An off-centre donor in a parabolic well and a perpendicular magnetic field

The confinement has ω_z = 0.5, and B = 1 lies along z. In effective atomic units and without spin, H = ½(p + A)² + 0.125(z − 2)² − 1/r, with A = (−½y, ½x, 0). Enclose E, the lowest level with L_z = m = −2, in the 3D continuum.

Bounds, including intermediate ones, are rounded outwards (lower ones down, upper ones up). Gaps and percentages come from the printed numbers.

In this sector H = H₀ − 1/r with H₀ = ½p² + 0.125ρ² + 0.125z² − ½z − 0.5, where ρ² = x² + y². Its transverse frequency is 0.5. Its spectrum in the sector starts at E₀ = 3·0.5 + 0.5·0.5 − 1 = 0.75.

Dropping the harmonic terms leaves the Coulomb level n = 3, so E ≥ −1/18 − 1. By the diamagnetic inequality, 0.4(p + A)² − 1/r ≥ −0.5/0.8. The rest of H is at least 0.2118, so E ≥ −0.4132. The tangent 0.125ρ² ≥ 0.927 − 1.71875/ρ² turns |m| = 2 into 0.75 and n into 1.75, so dropping the well in z, E ≥ −0.2363. Giving 0.115p² to the attraction puts its level n = 3 at −(1/18)/0.23. Then H₀ − 0.115p² starts at 1.75·√0.77 − 1 ≥ 0.5356. Together, E ≥ 0.2940. From above, the trial function r² e^(−λr) with nℓ = 3d has ⟨H⟩ = 0.5λ² − (1/3)λ − 0.5 + 1.75/λ², and λ = 1.5 gives E ≤ 0.9028.

To prove E ≥ ε, show that H − ε has no negative eigenvalue. For a share t of the kinetic energy, write H − ε = [t(p² + λ²)/2 − 1/r] + W. The bracket is diagonal in the Sturmians, which are Coulomb functions with the common exponent λ and ⟨1/r⟩ = 1. Its entries are tλn − 1, with n = radial nodes + ℓ + 1, so only the first few are negative. If W ≥ 0, then W ≥ WP(PWP)⁻¹PW for any projector P (Aronszajn), and with P on a few Sturmians that leaves a finite matrix. For one function φ, with w = ⟨s, Wφ⟩ on each Sturmian s, the determinant changes sign, so that one negative eigenvalue is lifted, if ⟨φ, Wφ⟩ + Σw²/(tλn − 1) < 0. Sturmians left out of a table have w = 0.

Take t = 0.155, λ = 1.8 and ε = 0.357. Then H₀ − 0.0775p² starts at 1.75·√0.845 − 1 ≥ 0.60866. That is at least ε + tλ²/2 = 0.6081, so W ≥ 0. For the single Sturmian φ with nℓ = 3d,
  Wφ = [4.563/r − 2.477 + 0.125ρ² + 0.125z² − ½z]φ.
The table has each operator's element between s and φ at λ = 1. By scaling, w is their sum with the weights −2.477/1.8 ≈ −1.3761, 0.125/1.8³ ≈ 0.021433, 0.125/1.8³ ≈ 0.021433 and −0.5/1.8² ≈ −0.15432, plus 4.563 for s = φ.
s (nℓ) | overlap | ρ² | z² | z | w | tλn − 1 | w²/(tλn − 1)
3d | 3 | 36 | 6 | 0 | 1.335 | −0.163 | −10.93
4d | −√6/2 | −18√6 | −3√6 | 0 | 0.5829 | 0.116 | 2.929
4f | 0 | 0 | 0 | 2√6 | −0.7560 | 0.116 | 4.927
5d | 0 | 36√21/7 | 6√21/7 | 0 | 0.5893 | 0.395 | 0.8792
5f | 0 | 0 | 0 | −√3 | 0.2673 | 0.395 | 0.1809
5g | 0 | −30√7/7 | 30√7/7 | 0 | 0 | 0.395 | 0
6d | 0 | −9√14/7 | −3√14/14 | 0 | −0.1203 | 0.674 | 0.02147
6g | 0 | 3√70/7 | −3√70/7 | 0 | 0 | 0.674 | 0
The last column and ⟨φ, Wφ⟩ = 1.335 add up to −0.66 < 0. That lifts the bracket's only negative entry, so E ≥ 0.357.

Now P takes all Sturmians with n ≤ N. The upper bound is Rayleigh–Ritz's in the same shells, with its own λ, and both are checked in interval arithmetic.
N | functions | λ | t | lower | upper | gap/binding | seconds, given λ
3 | 1 | 1.7 | 0.165 | 0.360 | 0.91 | 1.6 | 0.01
4 | 3 | 2 | 0.127 | 0.381 | 0.60 | 0.63 | 0.01
5 | 6 | 2.3 | 0.1012 | 0.3910 | 0.474 | 0.24 | 0.01
7 | 15 | 2.3 | 0.09915 | 0.3986 | 0.4084 | 0.028 | 0.03
9 | 28 | 2.3 | 0.09885 | 0.39979 | 0.40064 | 0.0024 | 0.02
12 | 55 | 2.3 | 0.09881 | 0.399906 | 0.399940 | 9.7e-5 | 0.04
16 | 105 | 3 | 0.06495 | 0.39992058 | 0.39992160 | 2.9e-6 | 0.09
22 | 210 | 4 | 0.039 | 0.39992154056 | 0.39992154094 | 1.1e-9 | 0.08
The binding energy obeys 0.35007845906 ≤ E₀ − E ≤ 0.35007845944, and relative gaps use its lower end. The earlier lower bounds fall short of the best upper one by 416% (free atom), 232% (diamagnetic inequality), 182% (tangent), 30% (shared kinetic energy) and 12% (one-function projection). For a host like CdTe (mass 0.1, permittivity 10) the energy unit is 27.2 meV, so this level lies about 9.52 meV below E₀ at 23.5 T.

Keeping only the lowest angular momenta, at N = 12 and the same λ, with t searched afresh:
max ℓ | its weight in ψ at N = 22 (uncertified) | lower | upper
2 | 0.4804 | 0.345 | 0.81
3 | 0.3634 | 0.388 | 0.53
4 | 0.1246 | 0.3983 | 0.435
5 | 0.0268 | 0.39973 | 0.4073
6 | 0.0042 | 0.39989 | 0.4011

The best Ritz function's moments (uncertified), with the first trial's in brackets, are ⟨1/r⟩ ≈ 0.367 (0.500), ⟨ρ²⟩ ≈ 5.55 (5.33), ⟨z²⟩ ≈ 3.92 (0.889) and ⟨z⟩ ≈ 1.71 (0).

Other levels, bounded the same way:
sector | level | lower | upper | level − E ≥ | ≤
m = 0 | 1 | 0.08229 | 0.08230 | −0.31764 | −0.31762
m = −1 | 1 | 0.33001 | 0.33002 | −0.06992 | −0.06990
m = −3 | 1 | 0.44020 | 0.44021 | 0.04027 | 0.04029

Varying the offset, which leaves E₀ the same:
offset | binding at least | at most
0.2 | 0.44066 | 0.44072
1.2 | 0.40396 | 0.40397
2 | 0.35007 | 0.35008
2.6 | 0.30712 | 0.30713